TM gap above band 7 of a hexagonal photonic crystal of round rods, with plane group p6

Light in the plane of an infinite crystal obeys −∇²E = (2πν)² εE, for the field perpendicular to the plane, where ν is 1 over the vacuum wavelength. The cell is spanned by two unit vectors 120° apart. With centres in fractional coordinates, ε = 6 in discs of radius 0.05 centred at (0.1, 2/3), (1/3, 13/30), (13/30, 0.1), (17/30, 0.9), (2/3, 17/30) and (0.9, 1/3); and ε = 1 elsewhere. Bound max ν₇(k) and min ν₈(k) over the Brillouin zone.

Bounds, including that on |k|, are rounded outwards (lower ones down, upper ones up). So are the percentages that bound gap/midgap, which come from the printed bounds on ν.

Wave vectors are listed in the reciprocal basis, so exp(2πi G·r) is periodic for integers G = (h, j), and |G|² = (4/3)[h² + hj + j²]. The discs fill f = 6×π×0.05²/(√3/2) ≈ 0.05441 of the cell. So ε has mean 1.272 and Fourier coefficients 5 × f F S, where F = 2J₁(x)/x at x = 2π|G| × radius, and S is the mean of exp(−2πi G·r) over the centres. These are the first few, with each entry calculated from unrounded values:

G | G² | x | F | S | coefficient
(1, 0) | 4/3 | 0.36 | 0.984 | −0.202 | −0.054
(1, 1) | 4 | 0.63 | 0.951 | −0.256 | −0.066
(2, 0) | 16/3 | 0.73 | 0.936 | 0.159 | 0.041
(1, 2) | 28/3 | 0.96 | 0.889 | −0.425 | −0.103
(2, 1) | 28/3 | 0.96 | 0.889 | 0.819 | 0.198
(3, 0) | 12 | 1.09 | 0.859 | 0.127 | 0.030
(2, 2) | 16 | 1.26 | 0.815 | −0.348 | −0.077

Write [g] for a function's matrix in the kept plane waves. Ritz's method, with [ε], gives upper bounds. By Cauchy–Schwarz, multiplication by a positive g is at least the operator that is [1/g]⁻¹ on those waves and 0 on the rest. Apply that to g = c − ε, with a constant c > 6. The omitted waves then decouple and see ε = c. So replacing [ε] by c − [1/g]⁻¹ gives lower bounds, so long as each omitted wave has |k + G|² ≥ cν².

Symmetry and time reversal leave 1/6 of the zone, a triangle with corners Γ = (0, 0), K′ = (2/3, −1/3) and K = (1/3, 1/3). There |k| ≤ 0.667, so c = (least omitted |G| − 0.667)²/1.67², rounded down, serves up to ν = 1.67. Where a coarse search puts the edges:

waves | next G² | c | ν₇ at K′ | ν₈ at M = (1/2, 0) | time
13 | 16/3 | 0.967 | ≤ 1.488, no lower bound | ≤ 1.500, no lower bound | 4 ms
43 | 52/3 | 4.38 | ≤ 1.368, no lower bound | ≤ 1.495, no lower bound | 6 ms
121 | 48 | 14 | [1.295, 1.333] | [1.475, 1.490] | 35 ms
349 | 388/3 | 41 | [1.3201, 1.3246] | [1.4856, 1.4874] | 0.4 s

With 349 waves, the symmetry points and corners have:

k | vacuum ν² | ν₇ | ν₈
Γ | 0, 4/3 (×6), 4 (×6) | [1.112, 1.114] | [1.551, 1.556]
M = (1/2, 0) | 1/3 (×2), 1 (×2), 7/3 (×4) | [1.306, 1.311] | [1.485, 1.488]
K′ | 4/9 (×3), 16/9 (×3), 28/9 (×6) | [1.320, 1.325] | [1.517, 1.520]

The quadratic form is convex in k. So on a triangle, the top Ritz value in the centre's seven lowest states is greatest at a corner, and bounds ν₇ from above. Five triangles give ν₇ ≤ 1.3940:

corners | its ν there
Γ, (1/3, −1/6), (1/6, 1/6) | 1.1222, 1.2697, 1.2709
(1/6, 1/6), (1/3, −1/6), (1/3, 1/12) | 1.2612, 1.2683, 1.3044
(1/6, 1/6), (1/3, 1/12), K | 1.2822, 1.2984, 1.3670
(1/3, −1/6), (1/2, 0), K | 1.3291, 1.3219, 1.3940
(1/3, −1/6), K′, (1/2, 0) | 1.2994, 1.3507, 1.3382

For ν₈, take the lower-bound form, replace it by its tangent in k at the centre, and add a large penalty, of rank seven, on its own seven lowest states there. The least eigenvalue is then at most ν₈², and concave in k, so it's least at a corner. Five triangles give ν₈ ≥ 1.4495:

corners | its ν there
Γ, (1/3, −1/6), (1/6, 1/6) | 1.5377, 1.4851, 1.4894
(1/6, 1/6), (1/3, −1/6), (1/3, 1/12) | 1.5024, 1.4912, 1.5015
(1/6, 1/6), (1/3, 1/12), K | 1.4787, 1.5070, 1.4714
(1/3, −1/6), (1/2, 0), K | 1.4648, 1.4655, 1.4495
(1/3, −1/6), K′, (1/2, 0) | 1.4707, 1.4750, 1.4715

Now bisect the worst cell repeatedly, each half keeping its parent's bound if that is better.

triangles | max ν₇ ≤ | min ν₈ ≥ | gap/midgap ≥ | time
1 + 1 | 1.4445 | 1.3276 | not proved | 0.1 s
5 + 5 | 1.3940 | 1.4495 | 3.9% | 0.7 s
20 + 20 | 1.3288 | 1.4817 | 10.8% | 2.8 s
80 + 80 | 1.3246 | 1.4849 | 11.4% | 11 s
80 + 240 | 1.3246 | 1.4853 | 11.4% | 26 s

So 1.3246 < ν < 1.4853 has no TM mode. Conversely ν₇ ≥ 1.3201 at K′ and ν₈ ≤ 1.4874 at M = (1/2, 0), which encloses both edges and limits the ratio to 12.0%. Before rounding, the cutoff's uncertainty in those two levels makes up 94% of the enclosures' combined width. Those two Ritz states hold 49% and 8.1% of their electric energy where ε = 6.

TE modes fill this gap: band 7 runs from below 1.118 at Γ to above 1.636 at K′.

With 151 waves and other sizes:

radius | max ν₇ | min ν₈
0.035 | [1.410, 1.487] | [1.506, 1.516]
0.045 | [1.322, 1.376] | [1.484, 1.501]
0.055 | [1.258, 1.291] | [1.451, 1.476]
0.065 | [1.208, 1.231] | [1.406, 1.438]

Raising ε anywhere lowers every frequency, so 1.376 < ν < 1.451 stays free of TM modes even if each radius errs independently by up to 0.005.